⁵²Cr in the f7/2–p3/2–f5/2–p1/2 shell model with a surface delta force, spin 2

⁵²Cr is modelled as four protons outside an inert ⁴⁸Ca core, in the finite basis of the orbits 0f7/2, 1p3/2, 0f5/2 and 1p1/2 at ε = 0, 3.5, 4.7 and 6 MeV. They interact only through the surface delta force −4πA δ(Ω₁₂), with all radial integrals set to 1 and A = 0.3 MeV. Bound E, the lowest of the 94 levels with spin I = 2.

Bounds are rounded outwards (lower ones down, upper ones up). Gaps come from the printed numbers, and each set of other percentages is rounded to sum to 100%, counting any unlisted rest.

Some diagonal elements of the interaction V, in MeV:
f7/2–f7/2, J = 0, 2, 4, 6: −1.20, −0.29, −0.14, −0.07
f7/2–p3/2, J = 2…5: −0.62, 0, −0.19, 0
f7/2–f5/2, J = 1…6: 0, −0.07, 0, −0.16, 0, −0.42
p3/2–p3/2, J = 0, 2: −0.60, −0.12
p3/2–f5/2, J = 1…4: 0, −0.10, 0, −0.34
f5/2–f5/2, J = 0, 2, 4: −0.90, −0.21, −0.09
Between J = 0 pairs in f7/2, p3/2, f5/2, p1/2, V ≈ [−1.20, −0.85, −1.04, −0.60; −0.85, −0.60, −0.73, −0.42; −1.04, −0.73, −0.90, −0.52; −0.60, −0.42, −0.52, −0.30].

Average over all determinants of (f7/2)⁴. Pair counts times means of the unrounded V are 6·(−0.171) for f7/2–f7/2. With Σε = 0, this centroid, taken without regard to spin, is −1.03.

H is the sum over 6 pairs of V + (ε₁ + ε₂)/3, whose lowest eigenvalues are at least −1.908 (J = 0), −0.749 (J = 2), −0.268 (J = 4) and −0.094 (J = 6). So E ≥ 6·(−1.908) ≥ −11.45. By Yang's bound one pair state holds at most 4·18/(2·20) = 9/5 pairs, so filling the multiplets gives E ≥ (9/5)·(−1.908) + (21/5)·(−0.749) ≥ −6.59.

Minimizing ⟨H⟩ over two-body density matrices that obey necessary conditions gives a lower bound. Coupled to good angular momentum, the matrix has 94 entries, with ⟨I²⟩ = 6 (which fixes the spin only on average). D, Q and G require ⟨O†O⟩ ≥ 0 for O = aa, a†a† and a†a, and T1 and T2 require ⟨O†O + OO†⟩ ≥ 0 for a†a†a† and a†a†a, in blocks labelled by the rank of O. Where a row's optimum clearly violates a block not yet imposed, one is named.
conditions | blocks, largest size | E ≥ | gap | violated eigenvalue | time
D | 7, 8 | −6.16 | 145% | G(3): −0.52 | 30 ms
DQ | 14, 8 | −6.16 | 145% | G(3): −0.52 | 40 ms
DG | 15, 13 | −2.77 | 32% | T2(3/2): −0.027 | 80 ms
DQG | 22, 13 | −2.77 | 32% | T2(3/2): −0.027 | 0.1 s
+T1 | 31, 28 | −2.77 | 32% | T2(3/2): −0.027 | 0.3 s
+T2 | 41, 89 | −2.72 | 31% | – | 3 s
From above, diagonalization (483 states, 30 ms) gives −1.80. So −2.72 ≤ E ≤ −1.80 MeV, with the lower bound from the +T2 row, whose own certificate isn't printed. Gaps to that upper bound are shares of 3.00 MeV, the depth of V's lowest eigenvalue.

In the trial state, the DQG certificate's squares make up its gap of 0.97 MeV (G 98%, D 2%). Of its 8 G blocks, these matter most. Listed, from unrounded values, are the lowest eigenvalue at the DQ optimum, the MeV lost if the block is dropped, its squares' value in the trial state, and the main transitions in its leading square.
block | eigenvalue | loss | value | transitions
(5) | −0.24 | 0.31 | 0.40 | 47% p3/2→f7/2, 28% f5/2→f7/2, 19% f7/2→f7/2
(3) | −0.52 | 0.27 | 0.43 | 28% p1/2→f5/2, 24% f5/2→f5/2, 17% f5/2→p1/2
(1) | −0.12 | 0.16 | 0.06 | 36% f5/2→p3/2, 22% f5/2→f5/2, 22% p3/2→f5/2
(2) | −0.13 | 0.022 | 0.04 | 23% f5/2→p3/2, 20% p1/2→p3/2, 15% p1/2→f5/2
(4) | −0.13 | 0.0051 | 0.01 | 36% p1/2→f7/2, 34% f5/2→f7/2, 16% f5/2→p3/2

The orbits' occupations (uncertified), and the number of pairs in the fullest J = 0 state:
optimum | f7/2 | p3/2 | f5/2 | p1/2 | pairs
DQ | 3.45 | 0.25 | 0.24 | 0.06 | 3.12
DQG | 3.89 | 0.05 | 0.05 | 0.01 | 1.43
+T1 | 3.89 | 0.05 | 0.05 | 0.01 | 1.43
+T2 | 3.89 | 0.05 | 0.05 | 0.01 | 1.40
diagonalization | 3.92 | 0.05 | 0.02 | 0.01 | 0.50

The lowest level of each of these spins, with the same H, has these two lower bounds and upper bound:
I | DQG | +T2 | E ≤
0 | −2.88 | −2.85 | −2.83
2 | −2.77 | −2.72 | −1.80
4 | −2.51 | −2.35 | −1.57
6 | −2.09 | −1.74 | −1.47
8 | −1.42 | −0.78 | −0.71
10 | 1.01 | 3.59 | 3.60
Above the I = 0 level, I = 2 lies at 0.11 to 1.05, I = 4 lies at 0.48 to 1.28 and I = 6 lies at 1.09 to 1.38 MeV, and I = 8 and 10 lie above it too. A mixture of the I = 0 and 8 trial states has the same ⟨I²⟩ as I = 2 and an energy of at most −2.65, so no further positivity condition could lift that spin's bound above that energy.